Casimir inequalities for a spin-½ Heisenberg strip with three sites, one triangle and one pentagon per cell

Each cell n ∈ ℤ has spins aₙ, bₙ and cₙ of length ½ (ħ = 1), and

H = Σₙ [4 (aₙ·bₙ + bₙ·cₙ + bₙ·bₙ₊₁ + cₙ·aₙ₊₂) + aₙ·cₙ].

Bound the ground-state energy per cell, e, in exact rationals by adding angular momenta.

Bounds and percentage ranges are rounded outwards (lower ends down, upper ends up), but a fraction's decimal after ≈ is rounded to the nearest. The gap and percentages come from the printed bounds.

Averaged over n, let x = ⟨aₙ·bₙ + bₙ·cₙ⟩/2, y = ⟨aₙ·cₙ⟩, z = ⟨bₙ·bₙ₊₁⟩ and u = ⟨cₙ·aₙ₊₂⟩, so that e = 8x + y + 4z + 4u. A block here is two groups of spins, with one coupling inside each and one between them. The pairs in a group of total length A add up to [A(A + 1) − Σs(s + 1)]/2, and groups of lengths A ≥ B have a scalar product in [−B(A + 1), AB]. A block's lowest level, averaged over its images under the lattice's symmetries, is a linear inequality on the means, and a linear program combines these.

Single bonds give x ≥ −3/4, y ≥ −3/4, z ≥ −3/4 and u ≥ −3/4, so e ≥ −6 − 3/4 − 3 − 3 = −51/4 = −12.75.

Blocks of three spins:
- b₁·(a₁ + c₁) ≥ −½×(1 + 1), so x ≥ −1/2 (the last optimum had −3/4).
- (a₁ + b₁ + c₁)² ≥ 3/4 (spin ½ or more) puts its three pairs' sum at or above (3/4 − 3×3/4)/2, so 2x + y ≥ −3/4 (was −9/4).
- c₁·(b₁ + a₃) ≥ −½×(1 + 1), so x + u ≥ −1 (was −3/2).
- b₂·(b₁ + b₃) ≥ −½×(1 + 1), so z ≥ −1/2 (was −3/4).
Then e = 2x + (2x + y) + 4(x + u) + 4z ≥ −1 − 3/4 − 4 − 2 = −31/4 = −7.75. An optimal point is x = −1/2, y = 1/4, z = −1/2, u = −1/2.

Blocks of four spins:
- b₂·(b₁ + a₂ + b₃) ≥ −½×(3/2 + 1), so x + 2z ≥ −5/4 (was −3/2).
Then e = (2x + y) + 2(x + 2z) + 4(x + u) ≥ −3/4 − 5/2 − 4 = −29/4 = −7.25. An optimal point is x = −1/4, y = −1/4, z = −1/2, u = −3/4. Such blocks of five or six gain nothing in x, y, z and u alone.

Bring in the uncoupled p = ⟨bₙ·aₙ₊₁ + cₙ·bₙ₊₁⟩/2 and q = ⟨bₙ·aₙ₊₂ + cₙ·bₙ₊₂⟩/2, which must cancel in the end:
- With b₁ + c₁ of length 0 or 1, 2 (b₁ + c₁)·(a₁ + b₂ + a₃) + 5 b₁·c₁ is at least 0 − 15/4 = −15/4 or −5 + 5/4 = −15/4, so 7x + 2y + 2z + 2u + 2p + 2q ≥ −15/4.
- With b₁ + b₂ + a₃ of length ½ or 3/2, 3 c₁·(b₁ + b₂ + a₃) + b₁·b₂ + b₁·a₃ + b₂·a₃ is at least −9/4 − 3/4 = −3 or −15/4 + 3/4 = −3, so 3x + z + 3u + 4p + q ≥ −3.
- (b₁ + c₁ + b₂)² ≥ 3/4 (spin ½ or more) puts its three pairs' sum at or above (3/4 − 3×3/4)/2, so x + z + p ≥ −3/4.
- (b₁ + c₁ + a₃)² ≥ 3/4 (spin ½ or more) puts its three pairs' sum at or above (3/4 − 3×3/4)/2, so x + u + q ≥ −3/4.
- a₁·c₁ ≤ ½×½, so y ≤ 1/4.
- With b₁ + b₂ of length 0 or 1, −2 a₃·(b₁ + b₂) + b₁·b₂ is at least 0 − 3/4 = −3/4 or −1 + 1/4 = −3/4, so z − 2p − 2q ≥ −3/4.
Then e = (2/3)(7x + 2y + 2z + 2u + 2p + 2q) + (1/3)(3x + z + 3u + 4p + q) + (2/3)(x + z + p) + (5/3)(x + u + q) − (1/3)y + (5/3)(z − 2p − 2q) ≥ −5/2 − 1 − 1/2 − 5/4 − 1/12 − 5/4 = −79/12 ≈ −6.5833. An optimal point is x = −5/12, y = 1/4, z = −1/3, u = −13/24, p = 0, q = 5/24.

Bring in the uncoupled r = ⟨aₙ·bₙ₊₁ + bₙ·cₙ₊₁⟩/2 and t = ⟨bₙ·bₙ₊₂⟩, which must cancel in the end:
- With b₁ + a₂ + c₂ + b₃ of length 0, 1 or 2, 4 b₂·(b₁ + a₂ + c₂ + b₃) + b₁·a₂ + b₁·c₂ + b₁·b₃ + a₂·c₂ + a₂·b₃ + c₂·b₃ is at least 0 − 3/2 = −3/2, −4 − 1/2 = −9/2 or −6 + 3/2 = −9/2, so 8x + y + 8z + 2p + 2r + t ≥ −9/2.
- With b₁ + c₁ of length 0 or 1, −2 b₃·(b₁ + c₁) + b₁·c₁ is at least 0 − 3/4 = −3/4 or −1 + 1/4 = −3/4, so x − 2q − 2t ≥ −3/4.
- a₁·b₂ ≤ ½×½, so r ≤ 1/4.
Then e = (3/8)(7x + 2y + 2z + 2u + 2p + 2q) + (1/4)(8x + y + 8z + 2p + 2r + t) + (5/24)(3x + z + 3u + 4p + q) + (5/4)(x + u) + (11/8)(x + u + q) + (1/8)(x − 2q − 2t) + (25/24)(z − 2p − 2q) − (1/2)r ≥ −45/32 − 9/8 − 5/8 − 5/4 − 33/32 − 3/32 − 25/32 − 1/8 = −103/16 = −6.4375. An optimal point is x = −3/8, y = 1/16, z = −1/4, u = −5/8, p = 0, q = 1/4, r = 1/4, t = −1/16.

All two-group blocks of up to six among nine consecutive spins (ordered a₁, b₁, c₁, a₂, …), with 16 unknowns, give e ≥ −51/8 = −6.375 from 10 inequalities, a separate certificate that is not printed. The uncoupled p, q, r and t were picked with hindsight, by trying subsets of the means in this program's certificate.

From above, take products of blocks in which two groups at full length are coupled to their least total spin. The projection theorem gives the moments, and a bond between blocks has their product. Periods of 1, 2 and 3 cells were searched.
- Single spins, repeated every three cells: point a₁, b₁, b₂, a₃, c₃ up and c₁, a₂, c₂, b₃ down. Then x = (1/4 − 5×1/4)/6 = −1/6, y = (−1/4 + 2×1/4)/3 = 1/12, z = (1/4 − 2×1/4)/3 = −1/12 and u = −1/4, so e ≤ −31/12 ≈ −2.5833.
- Pairs, repeated every two cells: couple b₁ with b₂ to a singlet, so that ⟨b₁·b₂⟩ = −3/4; likewise c₁ with a₃; likewise c₂ with a₄. Then x = 0, y = 0, z = (−3/4 + 0)/2 = −3/8 and u = −3/4, so e ≤ −9/2 = −4.5.
- Up to five spins: nothing lower was found.

Numerically, locally translation-invariant density matrices on 11 spins certify e ≥ −5.635 (2 s for the best cluster tried), and a matrix-product state of bond dimension 32 certifies e ≤ −5.474 (1 s). The gap between the rational bounds −51/8 (from all two-group blocks) and −9/2 is 1.875, about 34% of |e| ≈ 5.474. By the numerical bounds, the rational lower bound's own error is 39 to 49% of that gap.

The matrix-product state has x = −0.305, y = 0.072, z = −0.225, u = −0.552, p = 0.013, q = 0.145, r = 0.099 and t = −0.037 (uncertified). Its excess over −103/16 is the sum of each inequality's slack times its multiplier:

inequality | slack | multiplier | product
7x + 2y + 2z + 2u + 2p + 2q ≥ −15/4 | 0.521 | 3/8 | 0.195
8x + y + 8z + 2p + 2r + t ≥ −9/2 | 0.519 | 1/4 | 0.130
3x + z + 3u + 4p + q ≥ −3 | 0.401 | 5/24 | 0.084
x + u ≥ −1 | 0.143 | 5/4 | 0.179
x + u + q ≥ −3/4 | 0.038 | 11/8 | 0.052
x − 2q − 2t ≥ −3/4 | 0.229 | 1/8 | 0.029
z − 2p − 2q ≥ −3/4 | 0.209 | 25/24 | 0.218
r ≤ 1/4 | 0.151 | 1/2 | 0.076

These products, from the rounded means, add up to 0.963.

With coupling J on the x, z and u bonds, e = 2Jx + y + Jz + Ju. Keep to coupled pairs. Other blocks then matter too:
- c₁·(a₁ + a₃) ≥ −½×(1 + 1), so y + u ≥ −1.
- b₂·(b₁ + a₂ + c₂ + b₃) ≥ −½×(2 + 1), so x + z ≥ −3/4.

J | optimal x, y, z, u | e ≥
0 to 1/2 | 0, −3/4, −1/2, −1/4 | −3/4 − (3/4)J
1/2 to 8 | −1/4, −1/4, −1/2, −3/4 | −1/4 − (7/4)J